Periodic minorants for the fluxonium potential 4φ² − 16 cos φ

A Josephson junction shunted by an inductor, at zero flux, has H = 4n² + V in units of its charging energy, with V = 4φ² − 16 cos φ. Here n = −i d/dφ, and φ runs over the whole line. Bound the two lowest levels, E₀ and E₁.

Bounds, including those on π² and E₁ − E₀, are rounded outwards (lower ones down, upper ones up). Gaps come from the printed numbers.

Replacing the cosine by −16 leaves an oscillator of frequency 8, so E₀ ≥ −12.00 and E₁ ≥ −4.00. To do better, take a whole number M, put z = cos(φ/M), and keep the first J of the positive terms in φ² = M²[2(1 − z) + (1/3)(1 − z)² + (4/45)(1 − z)³ + …], for |φ| ≤ πM. Neumann cuts at ±πM only lower the levels, so in each parity the lesser of the inner level and the least V outside is a lower bound. With M = 2, V > 140.8 outside, as π² > 9.8, and J = 1 gives V ≥ −32z² − 32z + 48 inside. The inner problem's lowest even and odd states ψ have the sign of a factor G, so μₜ = ∫zᵗGψ dφ are moments of a positive measure (Handy and Bessis). Write (H − E)Gh(z) = GR, with primes for d/dz. Then ∫GRψ dφ = 0 is their recursion.
For E₀, with G = 1 and μ₀ = 1:
  R = (z² − 1)h″ + zh′ + (−32z² − 32z + 48 − E)h
  −32μₜ₊₂ − 32μₜ₊₁ + [(t² + 48) − E]μₜ − t(t − 1)μₜ₋₂ = 0
  μ₂ = (48 − E − 32μ₁)/32
  μ₃ = (−48 + E + 81μ₁ − Eμ₁)/32
  μ₄ = (3968 − 132E + E² − 4256μ₁ + 64Eμ₁)/1024
At E = −10,
  h = z⁴ − 2z³ + 1.6z² − 0.62z + 0.116
  h′ = 4z³ − 6z² + 3.2z − 0.62
  h″ = 12z² − 12z + 3.2
  R = −32z⁶ + 32z⁵ + 86.8z⁴ − 165.36z³ + 103.328z² − 28.292z + 3.528
R is positive for −1 < z < 1. As h > 0 too, the local energy E + R/h exceeds E, and E₀ > −10 (Barta).
For E₁, with G = sin(φ/4) and μ₀ = 1:
  R = (z² − 1)h″ + (2z + 1)h′ + (−32z² − 32z + 48.25 − E)h
  −32μₜ₊₂ − 32μₜ₊₁ + [0.25(4t² + 4t + 193) − E]μₜ + tμₜ₋₁ − t(t − 1)μₜ₋₂ = 0
  μ₂ = (193 − 4E − 128μ₁)/128
  μ₃ = (−189 + 4E + 329μ₁ − 4Eμ₁)/128
  μ₄ = (65049 − 2152E + 16E² − 68864μ₁ + 1024Eμ₁)/16384
At E = 3.2,
  h = z⁶ − 2z⁵ + 1.8z⁴ − 0.9z³ + 0.4z² − 0.154z + 0.0352
  h′ = 6z⁵ − 10z⁴ + 7.2z³ − 2.7z² + 0.8z − 0.154
  h″ = 30z⁴ − 40z³ + 21.6z² − 5.4z + 0.8
  R = −32z⁸ + 32z⁷ + 93.45z⁶ − 172.9z⁵ + 93.09z⁴ − 12.017z³ − 0.0784z² − 2.1721z + 0.63176
R is positive for −1 < z < 1, with minimum 0.0042 at z ≈ 0.810. Also h > 0, so E₁ > 3.2.

The table has the best bounds found for other M and J too, each with an exactly checked h. Diagonalization guides the choice of M, E and the highest moment, and the times leave out the lower orders run first. The gap is from E₀'s lower bound to its best upper bound, which is given below, relative to E₁ − E₀ ≈ 13.2.

M | J | highest moment in either parity | E₀ ≥ | E₁ ≥ | gap | seconds
2 | 1 | 16 | −9.264 | 3.80 | 0.0018 | 0.3
2 | 2 | 16 | −9.2409 | 3.9246 | 9.0×10⁻⁵ | 0.3
3 | 1 | 20 | −9.251 | 3.877 | 8.5×10⁻⁴ | 0.4
3 | 3 | 24 | −9.239728 | 3.933601 | 9.5×10⁻⁷ | 0.5
4 | 4 | 32 | −9.23971639 | 3.93369688 | 7.3×10⁻⁸ | 1
5 | 8 | 32 | −9.23971554 | 3.9336953 | 9.1×10⁻⁹ | 2

For M = 3 and J = 3 the potential is −67.2z³ + 21.6z² − 57.6z + 87.2. Moments up to z⁴, z⁸, z¹², z¹⁶ and z²⁰ give E₀ ≥ −15.8, −9.76, −9.253, −9.23994 and −9.239728.

From above, a Gaussian of variance v, and φ times it, have the energies
  1/v + 4v − 16 exp(−0.5v)
  3/v + 12v − 16(1 − v) exp(−0.5v)

oscillator states of each parity | v | E₀ ≤ | E₁ ≤
1 | 0.3 | −9.2379 | 3.961
4 | 0.3 | −9.2397142 | 3.933716
12 | 0.3 | −9.23971542 | 3.93369761
45 | 0.2 | −9.23971542 | 3.93369761

So the best bounds put the transition energy E₁ − E₀ in [13.17341230, 13.17341315].